A Landau-level droplet of five bosons at L = 14 with V₀, V₂ and V₄ repulsion: bounds from smaller clusters

Five bosons in the plane are restricted to one Landau level, with orbitals of angular momentum 0, 1, 2, … and total angular momentum L = 14, which leaves 70 states. A pair of relative angular momentum m (even) has the energy V_m = 1 at m = 0, 0.5 at m = 2, 0.25 at m = 4 and 0 beyond. Bound the least interaction energy E.

Bounds are rounded outwards (lower ones down, upper ones up). Gaps come from the printed numbers.

The energy is Σ V_m n_m, where n_m ≥ 0 is the mean number of pairs with that m, so conditions on the n_m bound it from below. The m of the 10 pairs sum to 5/2 times the part of L that isn't in the centre of mass, so Σ m n_m ≤ 5·14/2 = 35, a mean m ≤ 7/2. The optimum, on the convex hull of V_m, is n₂ = 6.25 and n₆ = 3.75, with V₂ = 0.5 and V₆ = 0, so E ≥ 6.25·0.5 + 3.75·0 → 3.12.

The guiding-centre structure factor at wave number √x is a mean square. Averaged over directions, that says S(x) = 2.5 exp(x/2) + Σ n_m L_m(x) ≥ 0, with Laguerre's L_m. That optimum satisfies this at all 19 points tried, so nothing is gained.

Clusters give another bound. Let e_k(M) be the least energy of k particles with angular momentum M. Any k of the five have the same energy per pair as the whole, and a mean internal M ≤ 14(k − 1)/4, so the lower convex hull of e_k over all M ≤ 14 bounds that energy. Only M near the mean are listed, but the hull also takes in the others, bounded by diagonalization or by the hull for k − 1.
k = 3, mean M ≤ 7: for M = 2 to 12, e₃ ≥ 2.25, 1.875, 1.7812, 1.5468, 1.125, 1.1249, 0.8437, 0.5856, 0.5856, 0.5833, 0.2267. The hull rests on M = 6 and 9, so E ≥ (10/3)·[(2/3)·1.125 + (1/3)·0.5856] ≥ 3.15.
k = 4, mean M ≤ 21/2: for M = 6 to 14, e₄ ≥ 3.3454, 3.0937, 2.683, 2.4776, 2.3307, 2.0061, 1.669, 1.669, 1.4866. The hull rests on M = 8 and 12, so E ≥ (10/6)·[(3/8)·2.683 + (5/8)·1.669] ≥ 3.41.

From above, the best single configuration, in the orbitals 0¹ 2² 5² (exponents are occupations), has n₀, n₂, …, n₁₄ ≈ 3.06, 2.70, 2.05, 1.80, 0.14, 0.25, 0, 0 and, from all its unrounded n_m, E ≤ 4.93. Diagonalization gives 1.58, 3.32, 1.51, 3.27, 0.28, 0.05, 3×10⁻⁶, 2×10⁻⁶ and E ≤ 3.62.
bound | largest matrix | E ≥ | gap/3.62 | time
pairs | 1 | 3.12 | 14% | –
pairs and S(x) | 1 | 3.12 | 14% | 2 ms
k = 3 | 19 | 3.15 | 13% | 10 ms
k = 4 | 47 | 3.41 | 5.8% | 8 ms

For L = 11 to 16, the best of these methods, rerun at each L, put E in [4.37, 4.61], [4.04, 4.15], [3.73, 4.00], [3.41, 3.62], [3.09, 3.24], [2.78, 3.23]. So it falls strictly on reaching L = 12, 13, 14 and 15, where the lowest state can't be a centre-of-mass excitation.